Certifying the spin gap of a ring of 8 sites in the Hubbard model

The eight sites have one orbital each, and the eight bonds are 1–2–…–8 and 1–8. The Hamiltonian is H = −t Σ hᵢⱼ + U Σ nᵢ↑nᵢ↓, where hᵢⱼ = Σσ (c†ᵢσ cⱼσ + h.c.) hops along a bond. Here t = 1 and U = 1, so energies are in units of t.

For six electrons in this finite lattice model, E(S) is the lowest energy with total spin S. Which spin lies lowest, and by how much?

Bounds are rounded outwards (lower ones down, upper ones up). Gaps and percentages come from the rounded numbers.

The one-electron levels are ±2, ±1.414 (twice) and 0 (twice), so six free electrons close a shell below a gap of 1.414.

S | multiplets | free electrons | E(S) ≤ (numerical eigenvector)
0 | 1,176 | −9.66 | −8.641
1 | 1,512 | −8.24 | −7.347
2 | 420 | −6.83 | −6.257
3 | 28 | −3.41 | −3.414

The trial states suggest Δ = E(1) − E(0) ≈ 1.294, but a positive lower bound on Δ needs a lower bound on E(1) above −8.641. We minimize ⟨H⟩ over moments for which ⟨A†B⟩ is a positive semidefinite matrix, and verify the dual solution in interval arithmetic. The sector enters as ⟨A†Z⟩ = 0 for Z = Σnᵢ − 6 and the total Sᶻ − S and S⁺, which annihilate a multiplet's top state. Moments are averaged over the 16 permutations of the sites that preserve H. Rung 0 draws A and B from 1, cᵢσ, nᵢ, nᵢ↑nᵢ↓, cᵢ↑cᵢ↓ and the spins Sᵢ, and each later rung adds a family, all together with adjoints, spin-rotated images and i ↔ j.

rung | added | moments | seconds | E(0) ≥ | E(1) ≥ | Δ ≥ | Δ ≤
0 | – | 26 and 43 | 0.07 | −9.657 | −8.243 | 0.398 | 2.310
1 | nᵢ↓cᵢ↑ on the 8 sites | 34 and 59 | 0.07 | −8.724 | −7.775 | 0.866 | 1.377
2 | Sᶻᵢcⱼ↑ + S⁻ᵢcⱼ↓ on the 8 bonds | 57 and 106 | 0.1 | −8.675 | −7.588 | 1.053 | 1.328
3 | Sᶻᵢcₖ↑ + S⁻ᵢcₖ↓ on the 8 pairs i, k two bonds apart | 91 and 181 | 0.2 | −8.662 | −7.564 | 1.077 | 1.315
4 | c†ⱼ↓cᵢ↑cᵢ↓ on the 8 bonds | 133 and 267 | 0.3 | −8.662 | −7.557 | 1.084 | 1.315
5 | nᵢcⱼ↑ on the 8 bonds | 185 and 371 | 0.6 | −8.651 | −7.527 | 1.114 | 1.304
6 | c†ᵢσ cⱼσ′ and cᵢσ cⱼσ′ on the 8 bonds | 210 and 430 | 0.8 | −8.650 | −7.524 | 1.117 | 1.303
7 | the spin-½ parts of c†cc, one factor per site, on the 8 connected triples | 399 and 830 | 5.8 | −8.645 | −7.474 | 1.167 | 1.298

Rung 0 is the first to prove Δ > 0, and the last bracket is 10% as wide as the expected gap. For the other spins, rung 0 without the condition on S⁺ gives E(S) ≥ −6.829 for all S ≥ 2. So the ground state is a singlet, and these bounds put every other spin at least 1.167 higher. Here the sectors are small enough for verified Cholesky factorizations of H − E. With the numerical eigenvectors they give −8.6417 ≤ E(0) ≤ −8.6416 and −7.3478 ≤ E(1) ≤ −7.3477, so 1.2938 ≤ Δ ≤ 1.2940. The differences of each rung's two lower bounds, 0.949, 1.087, 1.098, 1.105, 1.124, 1.126 and 1.171 from rung 1 on, are only estimates. At rung 7, a rotation-invariant mixture with only ⟨S²⟩ ≥ 2 has 399 moments and gives E(1) ≥ −8.260, a loss of 0.786. Keeping Sᶻ = 1 but dropping the condition on S⁺ gives −7.475, a loss of 0.001.

Some uncertified moments at rung 7, beside the symmetry-averaged trial states', are:

moment | S = 0, optimum | S = 0, trial | S = 1, optimum | S = 1, trial
⟨Sᶻ₁⟩ | 0.000 | 0.000 | 0.125 | 0.125
⟨h₁₂⟩ | 1.194 | 1.194 | 1.019 | 1.018
electrons per orbital at −2.000 | 1.988 | 1.988 | 1.982 | 1.982
electrons per orbital at −1.414 | 1.982 | 1.984 | 1.495 | 1.490
electrons per orbital at 0.000 | 0.013 | 0.012 | 0.501 | 0.507
electrons per orbital at 1.414 | 0.006 | 0.007 | 0.008 | 0.008

For other values of U the first rungs give these lower bounds on Δ.

U | E(0) ≤ | E(1) ≤ | difference | rung 1 | rung 2 | rung 3 | rung 4 | rung 5 | rung 6 | rung 7
−8 | −26.426 | −20.856 | 5.570 | 3.924 | 4.265 | 4.494 | 4.598 | 4.997 | 4.998 | 5.112
−2 | −12.409 | −10.651 | 1.758 | 0.981 | 1.079 | 1.146 | 1.216 | 1.413 | 1.416 | 1.498
2 | −7.826 | −6.651 | 1.175 | 0.398 | 0.755 | 0.793 | 0.806 | 0.862 | 0.868 | 0.948
4 | −6.672 | −5.722 | 0.950 | −0.295 | 0.316 | 0.368 | 0.389 | 0.486 | 0.496 | 0.604
8 | −5.492 | −4.856 | 0.636 | −1.010 | −0.145 | −0.074 | −0.041 | 0.120 | 0.139 | 0.238
16 | −4.658 | −4.289 | 0.369 | −1.496 | −0.484 | −0.369 | −0.332 | −0.096 | −0.081 | −0.005